Stability against breakup of an exciton on a neutral donor with hole mass 5 and electron masses 2 and 1 in a plane

Four point charges move in a continuous plane, with H = Σ pᵢ²/2mᵢ + Σᵢ<ⱼ qᵢqⱼ/rᵢⱼ and ħ = 1. Particles 1 to 4 have charges +1, +1, −1, −1 and masses ∞, 5, 2, 1. E is the bottom of the spectrum. Labels such as 13 name groups of particles. Is there a bound state, and by how much?

All bounds are rounded outwards (lower ones down, upper ones up), with T and the required −V rounded up. Percentages come from the printed numbers and, except the first trial function's, are rounded down.

By the HVZ theorem the continuum starts at the lowest breakup into two fragments. A trial energy proves binding only against lower bounds on those. A fragment with no attraction counts as 0, and a pair with attraction −g/r and ν = 1/mᵢ + 1/mⱼ has −2g²/ν. Triples are bounded below by a verified local energy (Barta) or by their pairs. Upper bounds come from Gaussians or from their own breakups. Rounded outwards:
13: g = 1, ν = 0.5, energy −4
14: g = 1, ν = 1, energy −2
23: g = 1, ν = 0.7, energy [−2.8572, −2.8571]
24: g = 1, ν = 1.2, energy [−1.6667, −1.6666]
123: [−4.2516, −4.2084], at least 5.2% below its pair 13
124: [−2.2812, −2.2545], at least 12% below its pair 14
134: [−4.0141, −4.0006], at least 0.015% below its pair 13
234: [−2.8732, −2.8616], at least 0.15% below its pair 23

The breakups are:
fragments | their charges | energy
13 + 24 | 0, 0 | [−5.6667, −5.6666]
14 + 23 | 0, 0 | [−4.8572, −4.8571]
123 + 4 | +1, −1 | [−4.2516, −4.2084]
134 + 2 | −1, +1 | [−4.0141, −4.0006]
234 + 1 | −1, +1 | [−2.8732, −2.8616]
124 + 3 | +1, −1 | [−2.2812, −2.2545]
12 + 34 | +2, −2 | 0
The lowest is 13 + 24.

A first trial function is exp(−Σ aᵢⱼrᵢⱼ²), with a₁₃ = 6.3, a₁₄ = 0.011, a₂₃ = 0.022, a₂₄ = 1.1 and the rest zero. Its kinetic energy is Σaν ≈ (6.3 × 0.5 + 0.011 × 1 + 0.022 × 0.7 + 1.1 × 1.2) ≈ 4.50. Each ⟨1/r⟩ is √(2π/Ω), where Ω is the pair's resistance in a network of conductances aᵢⱼ: Ω₁₂ = 30.47, Ω₁₃ = 0.1585, Ω₁₄ = 30.77, Ω₂₃ = 30.42, Ω₂₄ = 0.9031, Ω₃₄ = 30.72. The potential energy is 0.4541 − 6.296 − 0.4519 − 0.4545 − 2.638 + 0.4523 ≈ −8.93. The total, about −4.43, is 22% short of −5.6667.

Sums of such Gaussians, with every aᵢⱼ locally optimized as a random search adds terms, under a growing cap on their widths, give in ball arithmetic the upper bounds U. Margins are relative, and rounded down.
Gaussians | U | margin below −5.6667 | seconds
1 | −4.44 | −21.7% | 0.03
3 | −5.36 | −5.42% | 0.1
8 | −5.64 | −0.472% | 0.2
20 | −6.0446 | 6.66% | 0.6
60 | −6.1103 | 7.82% | 1.5
200 | −6.1184 | 7.97% | 6.7

U first passes −5.6667 with 20 Gaussians. The system is bound, by at least 0.451. A separate splitting of H into triples gives E ≥ −7.421, so the binding energy is at most 1.76.

In the last trial state (⟨1/r⟩ is rounded so as to raise the energy, and ⟨r⟩ is uncertified):
pairs | qᵢqⱼ | ⟨1/r⟩ | ⟨r⟩ | ⟨r⟩ of the pair alone
12 | +1 | 2.5308 | 0.538 | –
13 | −1 | 6.9085 | 0.301 | 0.250
14 | −1 | 3.0270 | 0.635 | 0.500
23 | −1 | 3.8846 | 0.509 | 0.350
24 | −1 | 3.1938 | 0.600 | 0.600
34 | +1 | 2.2465 | 0.718 | –
Its potential energy is thus V ≤ −12.236, and its kinetic energy is found to be T ≤ 3.5940/m₂ + 7.2633/m₃ + 1.7681/m₄. For other masses the same state, best dilated, gives E ≤ −V²/(4T). That proves binding if it's below each breakup whose fragments don't have opposite charges, since a 1/r tail binds any that do. For example:
change | T | E ≤ | those breakups ≥ | verdict
m₂ × 0.5 | 6.8374 | −5.474 | −5.429 (13 + 24) | bound
m₂ × 0.9 | 6.1985 | −6.038 | −5.637 (13 + 24) | bound
m₂ × 1.1 | 6.0533 | −6.183 | −5.693 (13 + 24) | bound
m₂ × 2 | 5.7592 | −6.499 | −5.819 (13 + 24) | bound
m₃ × 0.5 | 9.7502 | −3.838 | −3.667 (13 + 24) | bound
m₃ × 0.9 | 6.5221 | −5.738 | −5.267 (13 + 24) | bound
m₃ × 1.1 | 5.7884 | −6.466 | −6.067 (13 + 24) | bound
m₃ × 2 | 4.3028 | −8.698 | −9.667 (13 + 24) | undecided
m₄ × 0.5 | 7.8867 | −4.745 | −4.910 (13 + 24) | undecided
m₄ × 0.9 | 6.3151 | −5.927 | −5.526 (13 + 24) | bound
m₄ × 1.1 | 5.9579 | −6.282 | −5.804 (13 + 24) | bound
m₄ × 2 | 5.2345 | −7.150 | −6.858 (13 + 24) | bound
At the original masses it's enough that −V ≥ 11.777 > √(4 × 6.1186 × 5.6667). The repulsions add up to at most 4.778 and can only raise thresholds, so they could all be 9.6% stronger.